Quantum Max Cut on a graph with 6 vertices and 8 edges

On 6 qubits, hᵢⱼ = (1 − SWAPᵢⱼ)/2 projects on a singlet. Bound the top eigenvalue λ of Σ hᵢⱼ over the 8 edges 1–2, 1–4, 2–3, 2–6, 3–4, 4–5, 4–6, 5–6.

Bounds are rounded outwards (lower ones down, upper ones up). Percentages come from the printed bounds, and the share of λ that the matching achieves is rounded down.

Any state's score bounds λ from below. A maximum cut, {1,3,5,6} | {2,4}, misses 5–6, and scores 7/2 as a product state. Singlets on the matching 1–4, 2–3, 5–6 leave 1/4 on the other edges, and score 3 + 5/4 = 4.25.

From above, a star of d edges has Σh ≤ (d+1)/2, so the positive parts of 2⟨h⟩ − 1 form a fractional matching. Its dual, yᵢ + yⱼ ≥ 1 with y = 1 on {2,4,5} (0 elsewhere), gives λ ≤ (8 + 3)/2 = 5.5.

Squares of Hermitian operators are nonnegative, and expand by h² = h and {hᵢⱼ, hᵢₖ} = (hᵢⱼ + hᵢₖ − hⱼₖ)/2.
  (2 − (h₁₂ + h₂₃ + h₂₆))² = 4 − 2(h₁₂ + h₂₃ + h₂₆) − 0.5(h₁₃ + h₁₆ + h₃₆), weight 3
  (3 − 2(h₁₄ + h₃₄))² = 9 − 6(h₁₄ + h₃₄) − 2h₁₃, weight 1
  (3 − 2(h₄₅ + h₄₆ + h₅₆))² = 9 − 6(h₄₅ + h₄₆ + h₅₆), weight 1
The weighted sum is ≥ 0, with constant 3×4 + 9 + 9 = 30. Dropping non-edges, each coefficient of −h should reach 6:
  1–2, 2–3: 3×2 = 6
  1–4, 3–4: 6
  2–6: 3×2 = 6
  4–5: 6
  4–6: 6
  5–6: 6
So λ ≤ 30/6 = 5.

Diagonalization certifies 4.85078 ≤ λ ≤ 4.85079. Measured from the lower end, the stars are 13% off and these squares 3.1%. At level k of a hierarchy, a semidefinite program finds the best sum of squares of degree-k polynomials in Paulis or swaps:
  Pauli level 1 (11 moments): λ ≤ 6.7474, 39% off
  swap level 1 (38 moments): λ ≤ 4.85079, <0.001% off
  Pauli level 2 (38 moments): λ ≤ 4.85079, <0.001% off
  swap level 2 (47 moments, 0.1 s): λ ≤ 4.85079, <0.001% off

Total spin 3 scores 0. For each lower total spin S, the top eigenvalue, and its bound from swap level 1 with ⟨hS²⟩ = S(S+1)⟨h⟩ imposed:
  S = 2, irrep [5,1], dimension 6 − 1 = 5: x/2 ≈ 2.781, where x² − 7x + 8 = 0; bound 2.781
  S = 1, irrep [4,2], dimension 15 − 6 = 9: 4.527; bound 4.528
  S = 0, irrep [3,3], dimension 20 − 15 = 5: x/2 ≈ 4.851, where x² − 13x + 32 = 0; bound 4.851
Only S = 0 has a bound reaching λ.

By the printed squares alone, the matching achieves 4.25/5 ≥ 85.0% of λ.